A one-dimensional mixture of five Bose gases with contact repulsion

Spinless particles fill an infinite line, with ħ = 1, total density 1 and pair potentials λc δ(x − x′). We bound the ground-state energy per particle, E, at λ = 0.02, 0.2, 1 and 10.

Species | Density | Mass | c with A | c with B | c with C | c with D | c with E
A (boson) | 0.1 | 1 | 4 | 1 | 0 | 2 | 0
B (boson) | 0.1 | 1 | 1 | 3 | 2 | 1 | 0
C (boson) | 0.3 | 2 | 0 | 2 | 2 | 1 | 1
D (boson) | 0.1 | 1.25 | 2 | 1 | 1 | 6 | 5
E (boson) | 0.4 | 1 | 0 | 0 | 1 | 5 | 5

Bounds on E and e(γ) are rounded outwards (lower ones down, upper ones up). Gaps come from the printed numbers.

A Lieb–Liniger gas of density n, inverse mass μ and coupling g has the energy density μn³e(γ)/2, with γ = g/(μn). Here e rises from γ at weak coupling to π²/3, and is enclosed from its integral equation, at the unrounded γ. The lowest state of any symmetry is bosonic, so this is a lower bound for any set of species that share μ and g. Split H into such pieces, where the μ's of those that hold a species add to at most its 1/mass, and the g's of those that hold a pair to at most its λc. The pieces' energies add to a lower bound.

λ | Piece | n | μ | g | γ | e(γ) ≥ | Energy
0.02 | ABD | 0.3 | 0.07 | 0.02 | 0.952 | 0.6156 | 0.000582
0.02 | CDE | 0.8 | 0.19 | 0.02 | 0.132 | 0.1124 | 0.005467
0.02 | BC | 0.4 | 0.308 | 0.02 | 0.162 | 0.1362 | 0.001342
0.02 | DE | 0.5 | 0.538 | 0.08 | 0.297 | 0.2342 | 0.007875
0.02 | A | 0.1 | 0.93 | 0.06 | 0.645 | 0.4518 | 0.000210
0.02 | B | 0.1 | 0.622 | 0.02 | 0.322 | 0.2508 | 0.000078
So E ≥ 0.01555. Unused coupling: AD 0.02, BC 0.02.
0.2 | CDE | 0.8 | 0.24 | 0.2 | 1.04 | 0.6593 | 0.04051
0.2 | AB | 0.2 | 0.47 | 0.2 | 2.13 | 1.093 | 0.00205
0.2 | BC | 0.4 | 0.255 | 0.2 | 1.96 | 1.036 | 0.00845
0.2 | DE | 0.5 | 0.555 | 0.71 | 2.56 | 1.229 | 0.04263
0.2 | A | 0.1 | 0.53 | 0.6 | 11.3 | 2.396 | 0.00063
0.2 | B | 0.1 | 0.275 | 0.2 | 7.27 | 2.072 | 0.00028
0.2 | D | 0.1 | 0.005 | 0.29 | 580 | 3.267 | 0.00001
0.2 | E | 0.4 | 0.205 | 0.09 | 1.10 | 0.6859 | 0.00450
So E ≥ 0.0990. Unused coupling: AD 0.4, BC 0.2, BD 0.2, DE 0.09.
1 | CDE | 0.8 | 0.33 | 1 | 3.79 | 1.539 | 0.1300
1 | AB | 0.2 | 0.83 | 1 | 6.02 | 1.921 | 0.0064
1 | BC | 0.4 | 0.167 | 1 | 15.0 | 2.570 | 0.0137
1 | DE | 0.5 | 0.467 | 3.2 | 13.7 | 2.518 | 0.0735
1 | A | 0.1 | 0.17 | 3 | 176 | 3.216 | 0.0003
1 | B | 0.1 | 0.003 | 1 | 3330 | 3.285 | 5×10⁻⁶
1 | D | 0.1 | 0.003 | 1.8 | 6000 | 3.287 | 5×10⁻⁶
1 | E | 0.4 | 0.203 | 0.8 | 9.85 | 2.300 | 0.0149
So E ≥ 0.238. Unused coupling: AD 2, BC 1, BD 1, DE 0.8.
10 | CDE | 0.8 | 0.5 | 10 | 25.0 | 2.823 | 0.3613
10 | AB | 0.2 | 1 | 10 | 50.0 | 3.042 | 0.0122
10 | DE | 0.5 | 0.3 | 28 | 187 | 3.220 | 0.0604
10 | E | 0.4 | 0.2 | 12 | 150 | 3.203 | 0.0205
So E ≥ 0.454. Unused coupling: AA 30, AD 20, BB 20, BC 20, BD 10, CC 10, DD 22, DE 12.

From above, a group of species shares one Lieb–Liniger wavefunction, with μ averaged over its particles and g over its pairs. Groups that overlap are independent, and add the mean field λc n n′ for each two of their species. Separate domains divide the line; n is then the density inside one, and its energy is weighted by its share.

λ | Group | Domain (share) | n | μ | g | γ | e(γ) ≤ | Energy
0.02 | A | 1 (1) | 0.1 | 1 | 0.08 | 0.800 | 0.53715 | 0.000269
0.02 | BC | 1 (1) | 0.4 | 0.625 | 0.04125 | 0.165 | 0.13832 | 0.002766
0.02 | DE | 1 (1) | 0.5 | 0.96 | 0.1008 | 0.210 | 0.17201 | 0.010321
Mean field adds 0.003800, so E ≤ 0.01716.
0.2 | A | 1 (1) | 0.1 | 1 | 0.8 | 8.00 | 2.1465 | 0.00107
0.2 | BC | 1 (1) | 0.4 | 0.625 | 0.4125 | 1.65 | 0.92198 | 0.01844
0.2 | DE | 1 (1) | 0.5 | 0.96 | 1.008 | 2.10 | 1.0846 | 0.06508
Mean field adds 0.03800, so E ≤ 0.1226.
1 | A | 1 (0.85) | 2/17 | 1 | 4 | 34.0 | 2.936 | 0.0020
1 | BC | 1 (0.85) | 8/17 | 0.625 | 33/16 | 7.01 | 2.044 | 0.0566
1 | E | 1 (0.85) | 8/17 | 1 | 5 | 10.6 | 2.354 | 0.1043
1 | D | 2 (0.15) | 2/3 | 0.8 | 6 | 11.3 | 2.393 | 0.0425
Mean field adds 0.1529, so E ≤ 0.359.
10 | A | 1 (0.33) | 10/33 | 1 | 40 | 132 | 3.193 | 0.0147
10 | C | 1 (0.33) | 10/11 | 0.5 | 20 | 44.0 | 3.011 | 0.1866
10 | B | 2 (0.54) | 5/27 | 1 | 30 | 162 | 3.211 | 0.0055
10 | E | 2 (0.54) | 20/27 | 1 | 50 | 67.5 | 3.104 | 0.3406
10 | D | 3 (0.13) | 10/13 | 0.8 | 60 | 97.5 | 3.160 | 0.0748
So E ≤ 0.623.

Method | λ = 0.02 | λ = 0.2 | λ = 1 | λ = 10
E ≥, pieces of one species (0.05 s per λ) | 0.00869 | 0.0503 | 0.099 | 0.128
E ≥, pieces of up to two species (0.1 s) | 0.01458 | 0.0934 | 0.216 | 0.361
E ≥, pieces of up to three species (0.2 s) | 0.01555 | 0.0990 | 0.238 | 0.454
E ≥, pieces of up to four species (0.2 s) | 0.01555 | 0.0990 | 0.238 | 0.454
E ≥, pieces of up to five species (0.2 s) | 0.01555 | 0.0990 | 0.238 | 0.454
E ≤, all independent | 0.01770 | 0.1404 | 0.550 | 4.629
E ≤, one group | 0.01829 | 0.1479 | 0.494 | 1.167
E ≤, all apart | 0.03276 | 0.2410 | 0.678 | 1.216
E ≤, best grouping | 0.01716 | 0.1226 | 0.359 | 0.623
best gap/upper bound | 9.4% | 19% | 34% | 27%